Anticommutators of three-fermion operators for the Hubbard model on a graph of nine sites and eleven bonds

The number of electrons is free. H is the hopping below for each spin, plus U(n↑ − ½)(n↓ − ½) on each site. Enclose the lowest eigenvalue E₀ for
  (a) the hopping (−3c₁†c₂ − 3c₁†c₃ − c₂†c₄ − 3c₃†c₄ − c₃†c₅ − 3c₄†c₆ − c₅†c₆ − c₅†c₇ − 3c₆†c₈ − c₇†c₈ − c₈†c₉ + h.c.), with U = 16
  (b) the hopping (−2c₁†c₂ − 3c₁†c₃ − 2c₂†c₄ − 4c₃†c₄ − 2c₃†c₅ − 3c₄†c₆ − 2c₅†c₆ − 3c₅†c₇ − 4c₆†c₈ − 3c₇†c₈ − 4c₈†c₉ + h.c.), with U = 8, 8, 16, 16, 8, 8, 8, 8, 16 site by site
  (c) the hopping (−c₁†c₂ − 4c₁†c₃ − 2c₂†c₄ − c₃†c₄ − c₃†c₅ − 2c₄†c₆ − c₅†c₆ − 4c₅†c₇ − 2c₆†c₈ − 4c₇†c₈ − c₈†c₉ + h.c.), with U = 16, 16, 24, 16, 24, 16, 16, 16, 24 site by site

Bounds are rounded outwards (lower ones down, upper ones up). Percentages come from the rounded numbers as printed.

(a) For the annihilator χ of one site and spin, let ζ = 2n − 1 for the opposite spin there. Let η be (U/8)ζχ plus each neighbour's annihilator times a share of that bond's hopping. Then η†η + ηη† is the number r², the sum of the squared coefficients. With A = rχ + η and B = rχ − η, A†A + BB† = 2r(r + K), where K is the site's shares of the bonds plus half its interaction. So K ≥ −r. Take
  at c₁, η = 2ζc₁ − (3/2)c₂ − (3/2)c₃, r² = 4 + 9/4 + 9/4 = 17/2
  at c₂, η = 2ζc₂ − (3/2)c₁ − (1/2)c₄, r² = 4 + 9/4 + 1/4 = 13/2
  at c₃, η = 2ζc₃ − (3/2)c₁ − (3/2)c₄ − (1/2)c₅, r² = 4 + 9/4 + 9/4 + 1/4 = 35/4
  at c₄, η = 2ζc₄ − (1/2)c₂ − (3/2)c₃ − (3/2)c₆, r² = 4 + 1/4 + 9/4 + 9/4 = 35/4
  at c₅, η = 2ζc₅ − (1/2)c₃ − (1/2)c₆ − (1/2)c₇, r² = 4 + 1/4 + 1/4 + 1/4 = 19/4
  at c₆, η = 2ζc₆ − (3/2)c₄ − (1/2)c₅ − (3/2)c₈, r² = 4 + 9/4 + 1/4 + 9/4 = 35/4
  at c₇, η = 2ζc₇ − (1/2)c₅ − (1/2)c₈, r² = 4 + 1/4 + 1/4 = 9/2
  at c₈, η = 2ζc₈ − (3/2)c₆ − (1/2)c₇ − (1/2)c₉, r² = 4 + 9/4 + 1/4 + 1/4 = 27/4
  at c₉, η = 2ζc₉ − (1/2)c₈, r² = 4 + 1/4 = 17/4
Each bond's two shares add up to its hopping, so H is the sum of the K over sites and spins, and E₀ ≥ −2(√34/2 + √26/2 + √35/2 + √35/2 + √19/2 + √35/2 + 3√2/2 + 3√3/2 + √17/2) ≥ −46.5991.

For an upper bound, use a product of dimers, between which hopping has mean 0. A dimer with hopping t and repulsions U and U′ has the ground-state energy −√(4t² + (U + U′)²/16), and a lone electron has −U/4. Take the dimers 1–2, 3–4, 5–7 and 6–8, and one electron on each remaining site. Then E₀ ≤ −√(36 + 64) − √(36 + 64) − √(4 + 64) − √(36 + 64) − 4 = −34 − 2√17 ≤ −42.2462.

Hence −46.5991 ≤ E₀ ≤ −42.2462, a gap of 70% of the trial energy's depth below the level of separate atoms (at −36).

(b) Take
  at c₁, η = ζc₁ − c₂ − c₃, r² = 1 + 1 + 1 = 3
  at c₂, η = ζc₂ − c₁ − (1/2)c₄, r² = 1 + 1 + 1/4 = 9/4
  at c₃, η = 2ζc₃ − 2c₁ − 2c₄ − c₅, r² = 4 + 4 + 4 + 1 = 13
  at c₄, η = 2ζc₄ − (3/2)c₂ − 2c₃ − 2c₆, r² = 4 + 9/4 + 4 + 4 = 57/4
  at c₅, η = ζc₅ − c₃ − c₆ − (3/2)c₇, r² = 1 + 1 + 1 + 9/4 = 21/4
  at c₆, η = ζc₆ − c₄ − c₅ − (3/2)c₈, r² = 1 + 1 + 1 + 9/4 = 21/4
  at c₇, η = ζc₇ − (3/2)c₅ − c₈, r² = 1 + 9/4 + 1 = 17/4
  at c₈, η = ζc₈ − (5/2)c₆ − 2c₇ − (5/2)c₉, r² = 1 + 25/4 + 4 + 25/4 = 35/2
  at c₉, η = 2ζc₉ − (3/2)c₈, r² = 4 + 9/4 = 25/4
So E₀ ≥ −2(√3 + 3/2 + √13 + √57/2 + √21/2 + √21/2 + √17/2 + √70/2 + 5/2) ≥ −47.8799.

Take the dimers 1–2, 3–4, 5–7 and 6–8, and one electron on each remaining site. Then E₀ ≤ −√(16 + 16) − √(64 + 64) − √(36 + 16) − √(64 + 16) − 4 = −4 − 12√2 − 4√5 − 2√13 ≤ −37.1259.

Hence −47.8799 ≤ E₀ ≤ −37.1259, a gap of 82% of the trial energy's depth below the level of separate atoms (at −24).

(c) Take
  at c₁, η = 2ζc₁ − (1/2)c₂ − (3/2)c₃, r² = 4 + 1/4 + 9/4 = 13/2
  at c₂, η = 2ζc₂ − (1/2)c₁ − c₄, r² = 4 + 1/4 + 1 = 21/4
  at c₃, η = 3ζc₃ − (5/2)c₁ − (1/2)c₄ − (1/2)c₅, r² = 9 + 25/4 + 1/4 + 1/4 = 63/4
  at c₄, η = 2ζc₄ − c₂ − (1/2)c₃ − c₆, r² = 4 + 1 + 1/4 + 1 = 25/4
  at c₅, η = 3ζc₅ − (1/2)c₃ − (1/2)c₆ − 2c₇, r² = 9 + 1/4 + 1/4 + 4 = 27/2
  at c₆, η = 2ζc₆ − c₄ − (1/2)c₅ − c₈, r² = 4 + 1 + 1/4 + 1 = 25/4
  at c₇, η = 2ζc₇ − 2c₅ − 2c₈, r² = 4 + 4 + 4 = 12
  at c₈, η = 2ζc₈ − c₆ − 2c₇ − (1/2)c₉, r² = 4 + 1 + 4 + 1/4 = 37/4
  at c₉, η = 3ζc₉ − (1/2)c₈, r² = 9 + 1/4 = 37/4
So E₀ ≥ −2(√26/2 + √21/2 + 3√7/2 + 5/2 + 3√6/2 + 5/2 + 2√3 + √37/2 + √37/2) ≥ −54.0611.

Take the dimers 1–3, 2–4, 5–7 and 6–8, and one electron on each remaining site. Then E₀ ≤ −√(64 + 100) − √(16 + 64) − √(64 + 100) − √(16 + 64) − 6 = −6 − 8√5 − 4√41 ≤ −49.5010.

Hence −54.0611 ≤ E₀ ≤ −49.5010, a gap of 61% of the trial energy's depth below the level of separate atoms (at −42).